Magnetization curves of an Ising model on the checkerboard lattice, with J₁, J₂, J₂′, J₃ and J₅′

The infinite checkerboard lattice consists of the integer points (x, y) with x + y odd, with metric R² = x² + y². Only symmetries that also keep the grid of points with x and y both even count. Each site has a spin σ = ±1, and H = Σ J σᵢσⱼ, counting each pair once, with couplings labelled by symmetry class.

class | R² | example | pairs per site
1 | 2 | (1,0) to (0,1) | 2
2 | 4 | (−1,0) to (1,0) | 1
2′ | 4 | (0,1) to (2,1) | 1
3 | 8 | (−1,0) to (1,2) | 2
5′ | 16 | (0,1) to (4,1) | 1

Bound the least energy per site E₀ at each magnetization M from 0 to 1/2, for (J₁, J₂, J₂′, J₃, J₅′) = (5, 2, 2, 1, −1).

With spatial averages M = ⟨σ⟩ and C = ⟨σᵢσⱼ⟩, the energy per site is E = 2J₁C₁ + J₂C₂ + J₂′C₂′ + 2J₃C₃ + J₅′C₅′. An inequality that holds in every state of a small cluster can be averaged over all the cluster's symmetry images. That makes it a linear constraint on these moments in any configuration, periodic or not. Below, a, b, c, … are the values on a cluster's sites, in order, and brackets give the classes of their pairs. Coexisting domains of two structures attain the chord between their points (M, E). Kanamori's method proves a chord to be E₀ by writing E minus the chord as a sum of nonnegative terms.

For (5, 2, 2, 1, −1), E = 10C₁ + 2C₂ + 2C₂′ + 2C₃ − C₅′. A search of periodic cells suggests these structures, with moments (M, C₁, C₂, C₂′, C₃, C₅′):
I: σ = −1 only where x ≡ 0 mod 2 (2-site cell); (0, −1, 1, 1, 1, 1); E = −5
II: σ = −1 only where y ≡ 0 mod 3 (6-site cell); (1/3, −1/3, 1/3, 1/3, −1/3, 1/3); E = −3
III: σ = −1 only at (0,1), (2,1), (1,4), with periods (4,0), (2,6) (12-site cell); (1/2, 0, 0, 2/3, 0, 2/3); E = 2/3

On the straight row a (0,−1), b (1,0), c (2,1) [ab, bc in class 1; ac in 3], ⟨(a+b+c)²⟩ = 3 + 4C₁ + 2C₃ ≥ 1, as the sum is odd, so L₁ = 1 + 2C₁ + C₃ ≥ 0.
On the square a (0,−1), b (−1,0), c (1,0), d (0,1) [ab, ac, bd, cd in 1; ad, bc in 2], ⟨(a+b+c+d−1)²⟩ = 5 − 8M + 8C₁ + 4C₂ ≥ 1, so L₂ = 1 − 2M + 2C₁ + C₂ ≥ 0.
On a (−2,−1), b (2,−1), c (−1,0), d (0,1), e (1,2), add these lines, whose means follow the arrows:
  −(a + c + d + e) → −4M
  2ac + cd + de → 4C₁
  ad + ce → 2C₃
  −2ab → −2C₅′
  be − bc → 0, in a further class 4, with R² = 10
Over 2⁵ states the least sum is −4, so L₃ = 2 − 2M + 2C₁ + C₃ − C₅′ ≥ 0.
On a (0,−1), b (−1,0), c (1,0), d (−2,1), e (0,1), f (2,1), g (1,2), add:
  −(a + b + c + e + f + g) → −6M
  2(ce + cf + eg + fg) + ab + ac + be → 11C₁
  ae + bc → 2C₂
  2(cg + ef) − de → 3C₂′
  af + bg → 2C₃
  −df → −C₅′
  ag + bf − (cd + dg) → 0, in class 4
Over 2⁷ states the least sum is −5, so L₄ = 5 − 6M + 11C₁ + 2C₂ + 3C₂′ + 2C₃ − C₅′ ≥ 0.
Chord I–II is exact, as E − (6M − 5) = (1/3)L₁ + (2/3)L₂ + (1/3)L₃ + (2/3)L₄ ≥ 0.
On (−1,0), (1,2) [in class 3], L₅ = ⟨(1−a)(1−b)⟩ = 1 − 2M + C₃ ≥ 0.
On (1,0), (0,1) [in class 1], L₆ = ⟨(1−a)(1−b)⟩ = 1 − 2M + C₁ ≥ 0.
On a cluster of 10 sites, optimized weights (not listed), checked on all 2¹⁰ states, give L₇ = 47 − 102M + 45C₁ + 10C₂ + 12C₂′ + 10C₃ − 6C₅′ ≥ 0.
Chord II–III is exact, as E − (22M − 31/3) = (1/3)L₂ + (1/3)L₅ + (11/6)L₆ + (1/6)L₇ ≥ 0.

So in a field, with energy E − hM, M = 0 for 0 < h < 6 and M = 1/3 for 6 < h < 22. A linear program at fixed M also bounds E₀, starting from the range that the one-site moment leaves each term alone (Fréchet's inequalities). The table gives its bound at the M of I, II and III as larger clusters are admitted, and the worst gap there, relative to the 5 by which I beats a random arrangement with the same M, which has E = 0.

M | 0 | 1/3 | 1/2 | gap
each term alone (Fréchet) | −17 | −19/3 | −1 | 240%
plus L on ≤ 3 sites | −13 | −19/3 | −1 | 160%
plus L on ≤ 4 sites | −9 | −5 | −1 | 80%
plus L on ≤ 5 sites | −9 | −13/3 | −1 | 80%
plus L on ≤ 7 sites | −5 | −3 | −1 | 33%
plus L on ≤ 10 sites | −5 | −3 | 2/3 | 0

The searches whose results were kept took 0.5 s.